Second-order bounds on the dipole moment μ_z of thiocyanate

Thiocyanate, NCS⁻, is linear, in the order N–C–S along z. It has N–C = 1.18 Å and C–S = 1.66 Å. Ĥ is the Coulomb Hamiltonian of 10 electrons (20 more are frozen) in 7 orbitals: 9σ² 2π⁴ 3π⁴ of Hartree–Fock (RHF) in aug-cc-pVDZ, and the span of their 2 most occupied MP2 natural virtuals. Its rounded integrals define a finite-basis problem, not the continuum one. Energies are in Eh, with totals counted from E(RHF) = −489.914 Eh. The Fock levels are 9σ −0.335 (56% on N), 2π −0.302 (46% on C), 3π −0.141 (76% on S) and 4π 0.513 (52% on C). Percentages are uncertified weights of orbitals on atoms and, below, of vectors in excitations i → a of the RHF determinant (only the largest are listed).

ψ is the lowest of 69 ¹A₁ states (in C₂v), and A is the dipole moment μ_z, Σqz over all charges q, about the centre of nuclear charge (in D). Operators are projected on these states. Enclose ⟨A⟩ in ψ with a width quadratic in the error of the trial states φ: the normalized Møller–Plesset wavefunctions through a given order. A sharp floor under the second level may be used. Bounds are rounded outwards. Widths are taken from the printed bounds; other table entries, intermediate steps and diagnostics use unrounded values.

As exceptions, shares of the width and ratios quoted in the text come from the printed numbers. The bound s on the sine of φ's angle to ψ is rounded up.

The one-electron matrix of A has the rounded eigenvalues −5.08 (×2), 2.91 (×2), 4.17, 8.58 (×2), and the frozen electrons add −15.43. Filling the unrounded ones from either end with 5 pairs gives A₋ = −15.8 ≤ A ≤ A₊ = 38.9. The second ¹A₁ level (85% 3π → 4π), rounded down, is β = 0.288. A verified Cholesky factorization of Ĥ − β plus a rank-one term proves that only ψ lies below it (this step needs the whole matrix, and is not timed below). Let E and a be the means in φ, r = (Ĥ − E)φ, σ = ‖r‖ and f = (A − a)φ. By Temple and Eckart, the sine of φ's angle to ψ is at most s = σ/√(σ² + (β − E)²).

For x ⊥ φ, subtracting [Ĥ, |x⟩⟨φ| − |φ⟩⟨x|] from A leaves ⟨A⟩ unchanged since ψ is an eigenstate (the hypervirial theorem). In φ, the mean becomes a′ = a − 2⟨r, x⟩ and the spread ρ = ‖f − Kx‖, where K is Ĥ − E projected off φ. Splitting ψ along and across φ then puts ⟨A⟩ between a′ ∓ 2sρ + s²(A∓ − a′ ∓ 2σ‖x‖), and solving Kx ≈ f removes the term linear in s.

Order 3 has E = −0.0710 and σ = 0.01476, so s = 0.01476/√(0.01476² + 0.3590²) ≈ 0.0411. It has a = 1.3422, ‖f‖ = 6.310 and ⟨r, f⟩ = −0.00152. On f, K has mean 0.55724 and root mean square 0.57378, so the best multiple is x = (0.55724/0.57378²) f = 1.69 f, with ρ = 6.310×√(1 − (0.55724/0.57378)²) ≈ 1.50. With x minimizing ρ among m vectors f, Kf, …:
m | ms | ρ | ‖x‖ | a′ | 2sρ | lower | upper
0 | – | 6.31 | 0 | 1.3422 | 0.518 | 0.7 | 2.0
1 | 0.7 | 1.50 | 10.7 | 1.3474 | 0.124 | 1.19 | 1.54
2 | 2 | 0.986 | 11.3 | 1.3493 | 0.0810 | 1.23 | 1.50
4 | 4 | 0.158 | 12.0 | 1.3504 | 0.0130 | 1.30 | 1.43
8 | 5 | 0.00176 | 12.0 | 1.3502 | 0.000145 | 1.320 | 1.415

At m = 8 the bounds are 1.3502 − 0.000145 − 0.00169×(17.15 + 0.35) and 1.3502 + 0.000145 + 0.00169×(37.55 + 0.35). The two terms in ρ are then 0.31% of the width, against 80% at m = 0. The last x is 89% 3π → 4π, and its largest contributions to a′ − a are 0.034 (3π → 4π), 0.0095 (2π 3π² → 4π³) and −0.0071 (3π³ → 4π³).

Diagonalization gives 1.3496, from which these errors are counted. Each row uses the first m within 15% of its best width, and the last column divides its width by 0.148, the distance from RHF's 1.498 to the uncertified true 1.350 (A₋ or A₊ marks a bound no better than that):
φ | dimension | σ | s | error of a | of the last a′ | width at m = 0 | m used | lower | upper | relative width
RHF | 1 | 0.304 | 0.726 | 0.15 | 0.11 | 49 | 2 | −15 | 28 | 290
order 1 | 27 | 0.0810 | 0.223 | 0.049 | 0.0099 | 8.6 | 4 | 0.2 | 3.5 | 22
order 2 | 69 | 0.0348 | 0.0967 | −0.021 | 0.0035 | 3.1 | 4 | 1.14 | 1.76 | 4.2
order 3 | 69 | 0.0148 | 0.0411 | −0.0074 | 0.00063 | 1.3 | 8 | 1.320 | 1.415 | 0.64
order 4 | 69 | 0.00681 | 0.0190 | 0.013 | 9.7×10⁻⁵ | 0.51 | 8 | 1.343 | 1.364 | 0.14
order 6 | 69 | 0.00182 | 0.00506 | 0.0051 | 1.8×10⁻⁶ | 0.13 | 8 | 1.3491 | 1.3507 | 0.011

From order 1 to order 6, s falls 44-fold, the plain width 66-fold and the corrected one 2100-fold. The RHF value, 1.49835, is first excluded by order 3, and order 6 proves that correlation in this space lowers ⟨A⟩ by 0.1476 to 0.1493 D. ⟨A⟩ is positive, as order 1 is the first to prove. Of the uncertified shift, −0.148, changes of occupation (chiefly 9σ −0.002, 2π −0.071, 3π −0.040 and 4π +0.113) supply 0.261. The other −0.409 is off-diagonal, A_pq times the density matrix, with its largest term from 2π–3π (4×4.53×(−0.0233) ≈ −0.42).

Changing N–C from 1.18 Å, with new orbitals, order 6 gives:
N–C | RHF | range | s | m | ρ | a′ | lower | upper
1.00 Å | 0.33 | [−15.6, 35.7] | 0.0015 | 8 | 0.00068 | 0.25348 | 0.25344 | 0.25357
1.40 Å | 3.12 | [−17.3, 41.4] | 0.013 | 8 | 0.0019 | 2.7657 | 2.7623 | 2.7722
1.60 Å | 4.73 | [−19.8, 42.5] | 0.012 | 8 | 0.0076 | 4.0255 | 4.0222 | 4.0307
1.90 Å | 7.08 | [−24.7, 42.5] | 0.33 | 4 | 0.17 | 5.9 | 2.2 | 10.2

So ⟨A⟩ rises at each step up to 1.60 Å.